Replacing the long-range repulsion in an acyclic C₁₂H₁₄ non-Kekulé diradical by a short-range lower bound

The molecule is C₁₂H₁₄, with the SMILES [CH2]C=C(C([CH2])=C)C(C=C)=CC=C. Its 12 carbons, numbered in that order, have one π orbital each, and the 11 bonds are 1–2–3–4–5, 7–8–9, 10–11–12, 3–7, 4–6 and 7–10. The Hamiltonian is H = −t Σ hᵢⱼ + U Σ nᵢ↑nᵢ↓ + Σ Vᵢⱼ(nᵢ − 1)(nⱼ − 1), where hᵢⱼ = Σσ (c†ᵢσ cⱼσ + h.c.) hops along a bond. Here t = 2.4 eV and U = 8 eV. The geometry is idealized as flat, with bonds of 1.4 Å and 120° angles; 1–2–3–7, 2–3–4–6, 2–3–7–8, 3–7–8–9, 3–7–10–11 and 7–10–11–12 are trans. The last sum has each pair of atoms once. At r Å apart, Vᵢⱼ is the screened form U/(2√(1 + 0.6117r²)) rounded to 0.01 eV, which at the shortest distances gives 2.70 eV at 1.40 Å, 1.87 eV at 2.42 Å and 1.66 eV at 2.80 Å.

E₀ is the lowest energy of this finite Pariser–Parr–Pople model with 12 π electrons. How much of the repulsion can a short-range model keep, while staying below it as an operator?

Bounds are rounded outwards (lower ones down, upper ones up), and the uniform repulsion W is rounded down. Errors come from the printed numbers.

Up to one-body terms the repulsion is ½Σᵢⱼ Vᵢⱼnᵢnⱼ, with Vᵢᵢ = U. Some of its rows are:
atom 1: 8.00, 2.70, 1.87, 1.66, 1.87, 1.16, 1.31, 1.02, 0.82, 1.16, 0.89, 0.78
atom 2: 2.70, 8.00, 2.70, 1.87, 1.66, 1.31, 1.87, 1.31, 1.02, 1.66, 1.16, 0.98
atom 3: 1.87, 2.70, 8.00, 2.70, 1.87, 1.87, 2.70, 1.87, 1.31, 1.87, 1.31, 1.02
atom 4: 1.66, 1.87, 2.70, 8.00, 2.70, 2.70, 1.87, 1.66, 1.16, 1.31, 1.02, 0.82
atom 5: 1.87, 1.66, 1.87, 2.70, 8.00, 1.87, 1.31, 1.16, 0.89, 1.02, 0.82, 0.69
atom 6: 1.16, 1.31, 1.87, 2.70, 1.87, 8.00, 1.66, 1.87, 1.31, 1.16, 0.98, 0.78

Put xᵢ = nᵢ − 1, so that Σxᵢ = 0; all eigenvalues below are on such neutral vectors. If V − W is positive semidefinite on them, dropping ½x·(V − W)x can only lower the energy. This is Onsager's argument, and it leaves the repulsion W and a one-body potential. The simpler model's ground state, tried in the full H, also gives an upper bound. A uniform on-site W can be as large as V's least eigenvalue, 4.610 eV, whose charge pattern is (0.08, −0.29, 0.57, −0.39, 0.11, 0.10, −0.52, 0.23, −0.08, 0.27, −0.10, 0.02). With W = 4.61 eV, the dropped term's mean in H's numerical ground state is spread over V's eigenvectors as follows.

eigenvalue v | ⟨x²⟩ along it | ½(v − 4.61)⟨x²⟩
4.610 | 0.5463 | 0.000
4.801 | 0.4949 | 0.047
4.944 | 0.4886 | 0.082
5.023 | 0.4797 | 0.099
5.403 | 0.4422 | 0.175
5.710 | 0.2939 | 0.162
5.968 | 0.2298 | 0.156
6.883 | 0.1683 | 0.191
7.612 | 0.1117 | 0.168
8.448 | 0.0869 | 0.167
10.930 | 0.0487 | 0.154

A small semidefinite program then chooses, for each of three ranges, a W that is positive semidefinite on neutral vectors and makes that mean nearly least, and V − W ⪰ 0 is checked exactly after rounding. The longest-ranged W is not shown. The table has each entry where some W isn't 0.

atom or pair | V | W on-site | W up to one bond
1 | 8.00 | 5.42 | 5.87
2 | 8.00 | 4.45 | 5.75
3 | 8.00 | 4.74 | 5.47
4 | 8.00 | 4.28 | 5.44
5 | 8.00 | 5.48 | 5.69
6 | 8.00 | 5.69 | 5.53
7 | 8.00 | 4.28 | 5.40
8 | 8.00 | 4.51 | 5.46
9 | 8.00 | 5.65 | 5.95
10 | 8.00 | 5.01 | 5.43
11 | 8.00 | 4.44 | 5.32
12 | 8.00 | 5.81 | 6.06
1–2 | 2.70 | 0 | 0.79
2–3 | 2.70 | 0 | 0.49
3–4 | 2.70 | 0 | 0.43
3–7 | 2.70 | 0 | 0.43
4–5 | 2.70 | 0 | 0.58
4–6 | 2.70 | 0 | 0.39
7–8 | 2.70 | 0 | 0.45
7–10 | 2.70 | 0 | 0.47
8–9 | 2.70 | 0 | 0.67
10–11 | 2.70 | 0 | 0.42
11–12 | 2.70 | 0 | 0.51

Each interacting model's energy is certified by Barta's inequality in Lieb's cone of spin-reflection-positive states, in about 6.7 s. The best determinant found, with Sᶻ = 1, gives −18.772 eV, which is 1.947 eV above the last row's upper bound. Errors are measured from that bound, as shares of this correlation energy.

W | largest eigenvalue of V − W | dropped term's mean in H's state | Σ⟨nᵢ↑nᵢ↓⟩ in the simpler model | E₀ ≥ | E₀ ≤ | lower bound's error
none (Hartree) | 10.93 | 9.217 | degenerate | −32.981 | – | 630%
uniform on-site | 6.32 | 1.401 | 1.87 | −22.237 | −20.586 | 78%
on-site | 5.94 | 0.949 | 1.80 | −21.740 | −20.638 | 52%
up to one bond | 4.54 | 0.544 | 1.76 | −21.288 | −20.691 | 29%
up to two bonds | 3.17 | 0.345 | 1.74 | −21.075 | −20.707 | 18%
all of V | 0.00 | 0.000 | 1.70 | −20.720 | −20.719 | –

Cutting V off in the fluctuations x, while keeping the one-body potential, isn't safe. Taking U alone or U and the bonds' Vᵢⱼ as W leaves least eigenvalues of −3.39 and −4.18 eV in V − W, and gives energies of about −16.918 and −20.512 eV, both above E₀.